A ±J spin glass on the triangular lattice, repeating every 20 sites

The infinite triangular lattice consists of the integer points (x, y), with metric R² = x² + xy + y². Spins σ = ±1 have H = −Σ J σσ′, with bonds on the pairs at R² = 1. The couplings have periods (5,0) and (0,4). Counting x from 0 along each row, the rows y = 0 to 3 of a cell are abcde, fghij, klmno, pqrst. Two letters name a bond, which may cross into the next cell. Unless listed, J = 1.

Sample 1: J = −1 on bc, bg, cs, de, ds, fj, gh, gk, ij, mn, mr.
Sample 2: J = −1 on af, bc, ch, cr, de, dh, ej, gl, hl, in, kl, kp, lm, mn, mq, no, nr, os, pq, st.
Sample 3: J = −1 on ap, aq, br, cd, cg, dh, ds, fo, hi, hm, ij, im, in, jn, kl, lm, mn, mr, nr, ot, rs.
Sample 4: J = −1 on aj, br, cd, dt, et, fo, gh, hl, jn, kl, ko, mn, no, nr, pt.

Bound each sample's ground-state energy per cell, E₀, over all configurations of the infinite lattice.

Per cell, E = −S + 2W, where S is the sum of the strengths |J|, and W is that sum over the broken (positive) terms. A loop with a negative product of J is frustrated: it must break a bond. If such loops are weighted so that those through each term add to at most its strength, their total weight is at most W. Those tried here repeat no letter, and loops must close in the infinite lattice.

Sample 1 has S = 60. Its shortest candidates have 3 terms (afj, bcr, bfg, cgh, crs, dei, det, dst, eij, fgk, fjo, ghl, gkl, ijn, imn, mqr), and the best weights give W ≥ 9. Breaking cg, cr, dt, ei, fg, fj, gl, in, mq in every cell would pay for these, but gives bchg no break. Allowing up to 4, 5, 6 terms (42, 92, 230 candidates) gives 19/2, 10, 11.
The certificate puts weight 1 on crs, dst, dei, fjo, ijn, abgf, cdhg, gkpl, mnrq, bqlmr, bchlkf. So E₀ ≥ −60 + 2·11 = −38.
Setting σ = +1 on the whole cell breaks bc, bg, cs, de, ds, fj, gh, gk, ij, mn, mr, so W = 11 and E₀ = −38. The shortest loops proved 82% of W. A ground state can break terms with spare strength only at zero density, and here these are ae, aj, ap, aq, ej, ep, et, hi, hm, im, ko, kt, no, ns, os, ot, pq, pt.

Sample 2 has S = 60. Its shortest candidates have 3 terms (abf, aej, afj, apq, bcg, cgh, crs, dei, det, dhi, dst, eij, ijn, jno, kpt, lpq, mqr, nrs), and the best weights give W ≥ 10. Breaking af, cg, di, dt, ej, jn, kp, mq, pq, rs in every cell would pay for these, but gives klpt no break. Allowing up to 4, 5 terms (48, 110 candidates) gives 11, 12.
The certificate puts weight 1 on apq, abf, bcg, crs, dst, dhi, eij, jno, bqmr, epkt, klpto, lmnrq. So E₀ ≥ −60 + 2·12 = −36.
Setting σ = +1 only on c, d, l, n, s breaks af, cg, di, dt, ej, jn, kp, lp, lq, mq, pq, rs, so W = 12 and E₀ = −36. The shortest loops proved 83% of W. Strength is spare on ae, aj, cd, ch, de, fg, fj, fk, fo, gh, gk, gl, hl, hm, im, in, ns, os.

Sample 3 has S = 60. Its shortest candidates have 3 terms (abq, aep, bcg, bcr, bqr, cgh, crs, dst, eij, fjo, fko, gkl, him, ijn, imn, jno, klp, kot, lmq, mnr, mqr, ost), and the best weights give W ≥ 12. Breaking ae, bq, cg, cr, ij, im, jo, kl, ko, lm, mr, st in every cell would pay for these, but gives ajep no break. Allowing up to 4, 5 terms (50, 120 candidates) gives 25/2, 13.
The certificate puts weight 1 on bqr, crs, cgh, dst, fjo, gkl, him, ijn, kot, lmq, mnr, aepq, ajetp. So E₀ ≥ −60 + 2·13 = −34.
Setting σ = +1 only on d, e, i, m, n, o, s, and reversing all spins with each step of (0,4), breaks ae, bq, cg, cr, ej, im, in, jo, kl, ko, mn, mq, st, so W = 13 and E₀ = −34. The shortest loops proved 92% of W. Strength is spare on ab, af, bc, bf, bg, cd, de, dh, di, ei, fg, fk, hl, kp, lp, no, ns, os.

Sample 4 has S = 60. Its shortest candidates have 3 terms (aej, afj, bcr, bqr, cdh, cds, cgh, dst, fjo, gkl, hlm, ijn, imn, klp, kot, kpt, nos, nrs), and the best weights give W ≥ 10. Breaking aj, br, ch, ds, fj, hl, in, kl, kt, ns in every cell would pay for these, but gives ghml no break. Allowing up to 4, 5 terms (50, 100 candidates) gives 21/2, 11.
The certificate puts weight 1 on aej, bqr, cdh, dst, fjo, ijn, klp, kot, nos, himl, ghmql. So E₀ ≥ −60 + 2·11 = −38.
Setting σ = +1 only on d, e, h, i, j, n, and reversing all spins with each step of (5,0), breaks aj, br, ch, ds, hm, im, jn, jo, kl, kt, ns, so W = 11 and E₀ = −38. The shortest loops proved 91% of W. Strength is spare on ab, af, ap, aq, bc, bf, bg, cg, cr, cs, de, di, ei, ep, et, fg, fk, gk, mn, mr, nr, pq, pt, rs.

All this took 0.4 s, with the cell's loops already listed.